Ground-state phase diagram of the lattice gas on the pyrochlore lattice

The infinite pyrochlore lattice has sites (0,0,0), (1,1,0), (1,0,1), (0,1,1), repeated with periods (2,2,0), (2,0,2) and (0,2,2), with metric R² = x² + y² + z². Each site has an occupation n = 0 or 1, and H = Σ V nᵢnⱼ + Σ W nᵢnⱼnₖ − Σ μ nᵢ, counting each pair once, with couplings labelled by symmetry class. W acts on every image of the straight row (0,0,0), (1,1,0), (2,2,0) (3 per site).

class | R² | example | pairs per site
1 | 2 | (0,0,0) to (1,1,0) | 3

Bound the ground-state energy per site, E₀, for all real V₁, W and μ.

With spatial averages θ = ⟨n⟩, P = ⟨nᵢnⱼ⟩ and T = ⟨nᵢnⱼnₖ⟩, the energy per site is E = −μθ + 3V₁P₁ + 3WT. An inequality that holds in every state of a small cluster can be averaged over all the cluster's symmetry images. That makes it a linear constraint on these moments in any configuration, periodic or not. Below, a, b, c, … are the values on a cluster's sites, in order, and brackets give the classes of their pairs.

On the pair a (0,0,0), b (1,1,0) [in class 1], L₁ = ⟨(1−a)(1−b)⟩ = 1 − 2θ + P₁ ≥ 0.
On the straight row a (0,0,0), b (1,1,0), c (2,2,0) [ab, bc in class 1; abc in T], ⟨ab(1−c) + bc(1−a)⟩ = 2P₁ − 2T, so L₂ = P₁ − T ≥ 0.
On the sites of L₂, L₃ = ⟨b(1−a)(1−c)⟩ = θ − 2P₁ + T ≥ 0.
On the regular tetrahedron a (0,0,0), b (1,1,0), c (1,0,1), d (0,1,1) [all pairs in class 1], the integer N = a+b+c+d has ⟨N⟩ = 4θ and ⟨N²⟩ = 4θ + 12P₁, so (N−1)(N−2) ≥ 0 gives L₄ = 1 − 4θ + 6P₁ ≥ 0.
On the sites of L₄, N = a+b+c+d has ⟨N⟩ = 4θ and ⟨N²⟩ = 4θ + 12P₁, so (N−2)(N−3) ≥ 0 gives L₅ = 3 − 8θ + 6P₁ ≥ 0.

These, with the obvious T ≥ 0, enclose a polytope with 8 vertices. As E is linear, its least value at a vertex bounds E₀ from below.

vertex | k with Lₖ = 0 | θ | P₁ | T | E
I | 1, 2, 3 | 1 | 1 | 1 | 3V₁ + 3W − μ
II | 1, 2, 5 | 3/4 | 1/2 | 1/2 | (6V₁ + 6W − 3μ)/4
III | 2, 4, 5 | 1/2 | 1/6 | 1/6 | (V₁ + W − μ)/2
IV | 2, 4 | 1/4 | 0 | 0 | −μ/4
V | 2, 3 | 0 | 0 | 0 | 0
VI | 4, 5 | 1/2 | 1/6 | 0 | (V₁ − μ)/2
VII | 1, 3, 5 | 3/4 | 1/2 | 1/4 | (6V₁ + 3W − 3μ)/4
VIII | 3, 5 | 3/5 | 3/10 | 0 | (9V₁ − 6μ)/10

Periodic structures realize these:
I: the full lattice.
II: vacancies only where x + y + z ≡ 0 mod 4 (4-site cell, space group R-3m).
III: particles only where x ≡ 0 mod 2 (4-site cell, space group Imma).
IV: particles only where x − y − z ≡ 2 mod 4 (4-site cell, space group R-3m).
V: the empty lattice.
VI: particles only where 2x + y ≡ 0, 3 mod 4 (8-site cell, space group P4₁22).
VII: vacancies only at (0,0,0), (2,3,1), (3,1,2), (1,2,3), with periods (4,0,0), (0,4,0), (0,0,4) (16-site cell, space group P4₁32).

No structure was found for VIII, so the bounds do not meet everywhere. At μ = 1, V₁ = 0, W = 1, for example, VIII and VI give −3/5 ≤ E₀ ≤ −1/2, a gap of 4.0% of the range of the realized vertices' energies, −1/2 to 2. A structure found away from the vertices narrows this gap. A realized vertex is a ground state wherever no adjacent vertex (in brackets) is lower:
I: μ ≥ 6V₁ + 6W (II), μ ≥ 3V₁ + 3W (V), μ ≥ 6V₁ + 9W (VII).
II: 6V₁ + 6W ≥ μ (I), μ ≥ 4V₁ + 4W (III), W ≤ 0 (VII).
III: 4V₁ + 4W ≥ μ (II), μ ≥ 2V₁ + 2W (IV), W ≤ 0 (VI).
IV: 2V₁ + 2W ≥ μ (III), μ ≥ 0 (V), 2V₁ ≥ μ (VI).
V: 3V₁ + 3W ≥ μ (I), μ ≤ 0 (IV), 3V₁ ≥ 2μ (VIII).
VI: W ≥ 0 (III), μ ≥ 2V₁ (IV), 4V₁ ≥ μ (VIII).
VII: 6V₁ + 9W ≥ μ (I), W ≥ 0 (II), μ ≥ 4V₁ + 5W (VIII).

The last table starts from the box in which each moment has its own range, and admits the Lₖ by cluster size. It counts the region's vertices and those that a structure realizes. The searches whose results were kept took 0.03 s, with candidate clusters and inequalities already listed.

inequalities | vertices | realized | relative volume
none | 8 | 2 | 44.8
up to 2 sites | 8 | 2 | 33.6
up to 3 sites | 4 | 2 | 1.24
up to 4 sites | 8 | 7 | 1.00